The low levels of an electron and 7 charges in a centred octahedron

Centre 1 (charge 8) is at the origin; centres 2–7 (charge −0.5) are 2.5 from the origin along ±x, ±y and ±z. They are held fixed. An electron in ℝ³, at distances r₁, …, r₇ from them, has H = −½Δ − 8/r₁ + 0.5/r₂ + … + 0.5/r₇ in atomic units. Which levels lie below −1.62, and in what order?

Bounds are rounded outwards (lower ones down, upper ones up). Gaps come from the printed bounds.

The point group Oh makes the sites within {2–7} equivalent. Its 10 symmetry sectors are named here by a function that belongs to each, about the centroid, (s) being the invariant one; (x²−y²) is 2-fold, and (x,y,z) and (xy) are 3-fold. The second level of (s) is called 2(s). One s orbital on each of the 7 sites spans 2×(s), (x,y,z) and (x²−y²).

Charge 8 alone has shells at −32, −8 and −32/9, and the others add 1.20 at its site. First-order perturbation theory within each shell is uncertified, and its states, described in brackets, needn't resemble the true ones. Matched to each sector's levels by rank, it puts 1(s) (1s) near −30.80, 2(s) (2s) near −6.800, 1(x,y,z) (2p) near −6.800, 1(xy) (3d) near −2.376, 3(s) (3s) near −2.366, 2(x,y,z) (3p) near −2.363 and 1(x²−y²) (3d) near −2.331.

By Birman–Schwinger, the levels below −(1.8)²/2 are as many as the eigenvalues above 1.8 of Σ ZᵢPᵢₙ/n, where Zᵢ is site i's charge and Pᵢₙ projects on its shell n of Sturmians (hydrogen orbitals with exponent 1.8) in the inner product of −½Δ + 1.62. Past shell N, 0 ≤ 1/n ≤ 1/(N+1). The count is largest with 1/(N+1) for the charge 8 and 0 for the negative ones, and smallest the other way round. The larger count is finite once 8/(N+1) < 1.8, from N = 4 on. Interval arithmetic gives these numbers of levels in each sector, and of states in all:
N | (s) | (x,y,z) | (xy) | (x²−y²) | others | states | time
2 | ≥2 | ≥1 | ≥0 | ≥0 | ≥0 | ≥5 | 6 ms
3 | ≥2 | ≥1 | ≥1 | ≥0 | ≥0 | ≥8 | 8 ms
4 | 3 | 2 | 1 | 1 | 0 | 14 | 20 ms
So exactly 14 states, not counting spin, lie below −1.62.

Moving the exponent from 1.8 until a count changes encloses each level E.
level | N=4 (60 ms) | N=8 (0.1 s) | N=15 (2.3 s) | functions | last gap/(−E)
1(s) | [−32.1, −27.3] | [−32.0, −29.3] | [−31.5, −30.3] | 274 | 4%
2(s) | [−7.89, −5.69] | [−7.02, −6.31] | [−6.97, −6.60] | 274 | 6%
3(s) | [−2.97, −1.78] | [−2.52, −2.10] | [−2.44, −2.24] | 274 | 9%
1(x,y,z) | [−7.97, −5.74] | [−7.45, −6.52] | [−6.94, −6.74] | 628 | 3%
2(x,y,z) | [−3.02, −1.79] | [−2.61, −2.14] | [−2.5, −2.3] | 628 | 9%
1(xy) | [−3.28, −1.96] | [−2.70, −2.29] | [−2.419, −2.367] | 544 | 2%
1(x²−y²) | [−3.30, −1.88] | [−2.67, −2.24] | [−2.379, −2.321] | 438 | 2%
Of 17 pairs of levels in different sectors, these columns order 10, 10 and 10. N = 15 proves 1(s) < (2(s), 1(x,y,z), overlapping) < (2(x,y,z), 3(s), 1(xy), 1(x²−y²), not fully ordered).

The counts are also what Lehmann's method needs. If (H−λ)(H+1.62) is negative on the span of m independent trial functions of a sector, the top m of its counted levels lie above λ. With Ritz's upper bounds, even-tempered s, p, d and f Gaussians of that symmetry give
1(s) in [−30.8015, −30.7999], 2(s) in [−6.8014, −6.7999] and 3(s) in [−2.3775, −2.3724] (96 functions, 7.7 s);
1(x,y,z) in [−6.80067, −6.79993] and 2(x,y,z) in [−2.3705, −2.3676] (113 functions, 33 s);
1(xy) in [−2.3827, −2.3774] (54 functions, 17 s);
1(x²−y²) in [−2.3381, −2.3332] (84 functions, 31 s).
Taking the better of each pair of bounds, 1(s) < (2(s), 1(x,y,z), overlapping) < (1(xy), 3(s), overlapping) < 2(x,y,z) < 1(x²−y²).

Among the pairs of levels in different sectors that the first-order estimate orders, these bounds confirm 15 and reverse none.

With all lengths times 1.5, N = 15 gives 1(s) in [−32.0, −30.5], 2(s) in [−7.33, −6.94], 1(x,y,z) in [−7.47, −7.08], 1(xy) in [−2.86, −2.73], 3(s) in [−2.81, −2.61], 2(x,y,z) in [−2.90, −2.65] and 1(x²−y²) in [−2.85, −2.72]. These enclosures don't show that any pair changes order.